Ground state of 11 particles with the Coulomb repulsion 1/r on a sphere under gravity

11 identical classical particles lie on the sphere ρ² + z² = 1, each with the energy U = (1 + z) (ρ is the distance from the z axis). Each of the 55 pairs adds v = 1/r, with r the straight-line distance. Enclose the lowest energy E₀ over all configurations.

Bounds are rounded outwards (lower ones down, upper ones up). Gaps come from the printed bounds.

The tangent in r² at r = 1.48 gives v ≥ 1.0135 − 0.15424r² (rounded outwards). All points lie in a ball of squared radius 1, so Σ_pairs r² ≤ 121, while U ≥ 0, and E₀ ≥ 37.0.

The best of 600 numerical descents (point group C5v), with its particles grouped by place on the meridian, and with distances and energies from the unrounded positions:
particles | ρ | z | azimuths φ (°) | nearest r | ΣU | Σv within
5 | 0.918 | 0.397 | 0 72 144 216 288 | 1.079 | 6.9862 | 7.4990
5 | 0.839 | −0.545 | 36 108 180 252 324 | 0.954 | 2.2774 | 8.2050
1 | 0 | −1 | – | 0.954 | 0 | 0
Pairs between rows add 17.5505 (1 with 2), 2.9910 (1 with 3), 5.2387 (2 with 3). The total, verified and rounded up, gives E₀ ≤ 50.748.

Let K(x, x′) = Σ_m K_m(s, s′) cos m(φ − φ′), s being the place on the meridian. If each K_m is a positive semidefinite form in a few functions of s, then Σ_ij K, with i = j included, is a sum of squares. Subtracting it and sharing the one-body terms among the pairs gives E₀ ≥ 55 min [v − 2K(x, x′) + W(x) + W(x′)] with W = [U − K(x, x)]/10. With functions adapted to the trial configuration above, a semidefinite program picks K at sampled positions, and the minimum is then bounded rigorously on small cells that cover all positions. Its dual, the relaxed optimum, is a pair distribution that no configuration need have. The table gives its (uncertified) particle count and mean z in zones cut midway between the rows above. Gaps are relative to 11a|v′(a)| = 11.5, with a = 0.954 the median nearest distance.
functions for m = 0, 1, … | relaxed optimum | lower bound | gap | seconds
3 2 | 0.13 at 0.19, 10.85 at −0.27, 0.02 at −0.96 | 46.53 | 37% | 4.7
5 2 2 1 | 6.04 at 0.22, 3.7 at −0.63, 1.26 at −0.95 | 49.43 | 11% | 4.7
7 4 3 2 2 | 4.9 at 0.36, 5.83 at −0.56, 0.27 at −0.94 | 50.578 | 1.5% | 4.8
9 6 5 4 4 3 2 | 4.36 at 0.43, 5.94 at −0.48, 0.7 at −0.95 | 50.685 | 0.55% | 5.2
12 9 8 7 6 5 4 4 3 2 | 4.73 at 0.4, 5.35 at −0.5, 0.92 at −0.94 | 50.694 | 0.47% | 5.7

A harmonic costs nothing on a thin ring where its own sum vanishes. On the trial's first row of 5, the unrounded angles give Σ_ij cos m(φ − φ′) = 0, 0, 0, 0, 25, 0, 0, 0, 0 for m = 1 to 9. Of the best kernel's gap of 0.054 (with shares from unrounded values), 61% is the trial's Σ_ij K, led by m = 0 (51%) and m = 5 (10%). Passing from sampled positions to whole cells loses 8%, and the rest is pairs above the minimum.

The number n of particles with z > cos(17π/32) ≈ −0.098 is 5 in the trial and 4.73 in the best kernel's relaxed optimum. Once n is fixed, pairs with two, one or no particles there can have separate minima. For n = 5 a new kernel gives 10 × 0.921764 + 30 × 0.921725 + 15 × 0.921709 ≥ 50.695. One more kernel is made for n = 0 to 4 together and one for n = 6 to 11 together (21 s in all), and each n takes the best bound from any kernel, the earlier ones included:
n | E, at least
0 to 3 | 50.695
4 | 50.694
5 to 6 | 50.695
7 | 50.697
8 | 50.699
9 | 50.701
10 | 50.703
11 | 50.705
No value of n is ruled out. In all, 50.694 ≤ E₀ ≤ 50.748, a gap of 0.47% against the tangent's 120%.